Weighted clusters for the spin-1 bilinear-biquadratic model on the triangular lattice, b = 0.2

Spins 1 sit on the infinite triangular lattice. Its 2D cell has one site (A), and A(1,0) is A shifted by (1,0) cells. Each cell's three bonds are equivalent, with J = 1: A–A(1,0), A–A(0,1), A–A(1,−1).
H = Σ J [Sᵢ·Sⱼ + b (Sᵢ·Sⱼ)²] counts each bond once, with b = 0.2 and ħ = 1. Bound the ground-state energy per site, e.

Bounds are rounded outwards (lower ones down, upper ones up), and a tiny safety margin can shift even round values. Unless stated otherwise, gaps and percentages come from the printed numbers.

Let c be the mean of ⟨S·S⟩ over the bonds and q that of ⟨(S·S)²⟩ over the bonds. Then e = 3c + 0.6 q. One bond has S·S = −2, −1, 1 at total spin 0, 1, 2, with levels −1.2, −0.8, 1.2. Term by term, e ≥ −3 × 1.2 = −3.6000.

Any state bounds e from above. These repeat a unit along the given cell vectors, perhaps with commuting or disjoint gates on top, so that interval arithmetic can evaluate them on the infinite lattice.
optimized unit | repeated by | e ≤
three unentangled spins | (1,1) (1,−2) | −0.5707
one 10-site and one 8-site cluster | (4,−2) (1,4) | −0.7707
one 10-site and one 8-site cluster joined by six 3-site gates | (3,0) (3,−6) | −0.8560

For Anderson's cluster bound, spread one cell's total couplings, 3 for c and 0.6 for q, over the matching terms in a cluster, to make an operator W. Averaged over its symmetry copies, ⟨W⟩ = e in the ground state, so e ≥ λ for its lowest eigenvalue λ. The weights can be tuned, and other terms added with weights that cancel over equivalent places, since neither changes that average. These are six of 30 clusters tried with tuned weights, each the best trade-off of bound and simplicity in its size range, except V, picked as a weaker contrast:
I, a bond with two of its eight neighbours: A, A(1,0), A(0,1), A(1,−1)
II, a triangle with two of its nine neighbours: A, A(1,0), A(0,1), A(1,1), A(1,−1)
III, A with its six neighbours: A, A(1,0), A(−1,0), A(0,1), A(0,−1), A(1,−1), A(−1,1)
IV, a triangle with five of its nine neighbours: A, A(1,0), A(0,1), A(−1,1), A(1,1), A(1,−1), A(2,0), A(2,−1)
V, a bond with two of its eight neighbours and four further sites: A, A(1,0), A(−1,0), A(2,0), A(−1,−1), A(2,1), A(−2,1), A(3,−1)
VI, a bond with its eight neighbours: A, A(1,0), A(0,1), A(1,−1), A(−1,0), A(2,0), A(0,−1), A(1,1), A(−1,1), A(2,−1)

The table has certified lower bounds on e, with the number of free weights in brackets. The gap is from a row's best bound to the best trial state's energy, relative to 1.6560, that state's depth below the infinite-temperature energy 0.8.
cluster | sites | bonds | equal weights | tuned weights | added pair terms | added four-site terms | gap | seconds
I | 4 | 5 | −1.6801 | −1.5387 (2) | none free | none free | 41% | <0.1
II | 5 | 7 | −1.6467 | −1.3898 (6) | none free | −1.3883 (7) | 32% | 0.2
III | 7 | 12 | −1.4574 | −1.1268 (2) | none free | none free | 16% | 0.4
IV | 8 | 14 | −1.4049 | −1.1233 (14) | −1.1039 (24) | −1.0973 (87) | 15% | 25
V | 8 | 7 | −2.6073 | −2.5822 (4) | −2.5755 (6) | −2.5752 (7) | 104% | 0.7
VI | 10 | 19 | −1.3251 | −1.0969 (10) | −1.0577 (22) | not run | 12% | 13
On VI, tuned weights close 49% of the gap from −1.3251 and added pair terms 8.4%. The 7 sites of III beat the 8 of V by 1.4484.

Number the sites of VI from 1 to 10. Each row's terms share its weight evenly.
for | terms | equal weight | mean in a ground state of that W | tuned weight
c | 1–2 | 3/19 | −0.610 | 0.4
c | 1–3, 1–4, 2–3, 2–4 | 12/19 | −0.505 | 1
c | 1–5, 2–6 | 6/19 | −0.434 | 0.39
c | 1–7, 1–9, 2–8, 2–10 | 12/19 | −0.456 | 0.8
c | 3–8, 3–9, 4–7, 4–10 | 12/19 | −1.076 | 0.24
c | 5–7, 5–9, 6–8, 6–10 | 12/19 | −1.201 | 0.17
q | 1–2 | 3/95 | 1.626 | 0.11
q | 1–3, 1–4, 2–3, 2–4 | 12/95 | 1.343 | 0.16
q | 1–5, 2–6 | 6/95 | 1.150 | 0.12
q | 1–7, 1–9, 2–8, 2–10 | 12/95 | 1.139 | 0.2
q | 3–8, 3–9, 4–7, 4–10 | 12/95 | 1.915 | 0.04
q | 5–7, 5–9, 6–8, 6–10 | 12/95 | 2.168 | −0.03
Equal weights let c be −1.201 on 5–7 but −0.434 on the equivalent 1–5. Tuning gives these two terms the weights 0.043 and 0.20, and both means become −0.655 in a mixture of the tuned W's lowest states. For total Sᶻ = 0, 1, 2, 3, 4, W's lowest levels are −1.0970, −1.0970, −1.0851, −1.0470, −0.9908, and no other sector goes below the least of them. With these rounded weights, interval Cholesky factorization proves W ≥ −1.0970, so e ≥ −1.0970. The table's −1.0969 comes from a separate certificate, with the weights tuned to seven decimals.

That optimum still tells apart operators that the lattice makes equivalent. Added terms equalize the sets (a), (b) and (c) in turn, each the best of up to four tried, using six of the twelve further free weights.
set | added terms | mean just before its turn | weight
(a) | S·S on 1–6, 2–5 | −0.280 | 0.15
(a) | S·S on 3–7, 3–10, 4–8, 4–9 | −0.452 | −0.05
(a) | S·S on 7–10, 8–9 | −0.638 | −0.1
(b) | S·S on 1–8, 1–10, 2–7, 2–9 | 0.840 | −0.14
(b) | S·S on 3–4 | 0.870 | −0.01
(b) | S·S on 3–5, 3–6, 4–5, 4–6 | 0.901 | 0.1
(b) | S·S on 7–9, 8–10 | 0.843 | 0.05
(c) | S·S on 5–8, 5–10, 6–7, 6–9 | −0.579 | 0.04
(c) | S·S on 7–8, 9–10 | −0.688 | −0.04
The twelve earlier weights are now 0.44, 0.99, 0.45, 0.82, 0.15, 0.15, 0.11, 0.19, 0.12, 0.18, 0.04, −0.04. With this rounding, W ≥ −1.0644, so e ≥ −1.0644, a gain of 0.0326. With unrounded weights, the three steps bring 75%, 18% and 6% of the gain (99% in all, owing to rounding). The table's −1.0577 comes from a separate certificate, with all 22 free weights tuned to seven decimals.

The best lower bound is the table's entry for VI with added pair terms, whose certificate isn't printed. So −1.0577 ≤ e ≤ −0.8560, which is 0.2853 to 0.4870 below the unentangled state's −0.5707. Diagonalizing 12 sites with periods (3,0) (2,−4) gives an uncertified −1.0349.
uncertified mean | optimum of cluster VI | best trial state | difference × coefficient in e
c | −0.6439 | −0.5854 | 0.1755
q | 1.4566 | 1.5002 | 0.0262
The last column adds up to 0.2017, which is cluster VI's gap.

Retuning cluster IV, without added terms, at other values of b gives these bounds, beside its uncertified means:
b | e ≥ | c | q
−0.4 | −4.2446 | −0.58 | 2.09
−0.2 | −3.0510 | −0.65 | 1.82
0 | −2.0339 | −0.68 | 1.60
0.4 | −0.2848 | −0.64 | 1.36
0.6 | 0.5087 | −0.61 | 1.29
1 | 1.9999 | −0.49 | 1.16
Used as a trial state at another b, the original ground state has energy e + (3q)(b − 0.2), which can't be below that row's bound. Since e ≤ −0.8560, b = 1 gives q ≥ (1.9999 + 0.8560)/2.4 ≥ 1.189 and b = −0.2 gives q ≤ (−3.0510 + 0.8560)/(−1.2) ≤ 1.830.